Bound states of a waveguide junction with three leads

· · · ← A · ·
· · · · B · ↑
· · · C D E F
· · G H · I J
· K L · · · ·
← M · · · · ·

The lettered columns are 1, 2, 2, 2, 1 and 1 wide, and the rows, from the top, 1, 1, 2, 1, 2 and 2 high. Each arrow continues its row or column to infinity. With hard walls, bound the eigenvalues λₙ of −∇² below the continuum.

Bounds are rounded outwards (lower ones down, upper ones up). Gaps and binding energies come from the printed numbers.

The leads are 1 and 2 wide, so the continuum's edge is π²/4 = 2.467401. Hersch's method gives each shared border its own number p, and adds p∫ψ² over that border to the energy on one side and −p∫ψ² on the other, which changes nothing in total. Each piece then separates into intervals with these Robin coefficients at their ends (∞ at walls), and λ₁ is at least the lowest piece's level. The table gives each interval's two coefficients and its ground state, with rounded constants and coordinates measured within the piece, and adds up the exact levels, each rounded down.

piece | x ends: ground state | y ends: ground state | level ≥
A | (2.88, ∞): sin(1.35(2−x)) | (−1, ∞): (1−y) | 1.826
B | (∞, ∞): sin(πx/2) | (−0.9, 1): sinh(0.881(1−y) + 1.4) | 2.467 − 0.776 = 1.691
C | (∞, −0.3): sin(0.526x) | (0.9, ∞): sin(1.12(2−y)) | 0.277 + 1.261 = 1.538
D | (0.3, 0.4): cos(0.558x − 0.49) | (∞, 0.9): sin(1.12y) | 0.311 + 1.261 = 1.572
E | (−0.4, 0.7): sin(0.135(1−x) + 0.19) | (1.6, ∞): sin(1.24(2−y)) | 0.018 + 1.539 = 1.557
F | (−0.7, ∞): sin(0.921(1−x)) | (0.6, 2.88): sin(0.920(2−y) + 0.31) | 0.847 + 0.846 = 1.693
G | (∞, −1.2): sinh(1.18x) | (0.3, ∞): sin(1.74(1−y)) | −1.390 + 3.032 = 1.642
H | (1.2, ∞): sin(1.18(2−x)) | (∞, −0.9): sin(0.542y) | 1.396 + 0.294 = 1.690
I | (∞, 0.8): sin(1.96x) | (∞, −1.6): sinh(1.43y) | 3.836 − 2.031 = 1.805
J | (−0.8, ∞): sin(0.759(1−x)) | (∞, −0.6): sin(1.05y) | 0.576 + 1.108 = 1.684
K | (∞, −0.9): sin(0.542x) | (1.5, ∞): sin(1.23(2−y)) | 0.294 + 1.507 = 1.801
L | (0.9, ∞): sin(1.12(2−x)) | (∞, −0.3): sin(0.526y) | 1.261 + 0.277 = 1.538
M | (0.94, ∞): sin(2.01(1−x)) | (∞, −1.5): sinh(1.49y) | 4.034 − 2.228 = 1.806

The lead at M, with p = −0.94, has π²/4 − 0.94² ≥ 1.583 and the leads at A and F, with p = −2.88, have π² − 2.88² ≥ 1.575. So λ₁ ≥ 1.538.

Cutting off a lead 1.5 widths down with a Robin wall of coefficient κ leaves a tail that costs at least its threshold minus κ². So λₙ is at least the smaller of that and the cut region's n-th level, which finite elements bound by Lehmann–Goerisch. The same functions, with tails that decay at the rate κ, give upper bounds. Binding is the edge minus the upper bound.

n | widest lead's κ | lower | upper | binding/edge | gap/binding
1 | 0.7601 | 1.88936 | 1.88941 | 23.4% | 0.0087%

Neumann cuts at the arrows' tails (Robin ones in narrower leads) leave level 2 at or above 2.638, so exactly one level lies below the edge. The maps give the trial probabilities in percent (uncertified).

n = 1, with under 1% in the leads:
 ·  ·  ·  1  ·  ·
 ·  ·  ·  9  ·  ·
 ·  · 15 57 13  3
 · <1  1  ·  1 <1
<1 <1  ·  ·  ·  ·
<1  ·  ·  ·  ·  ·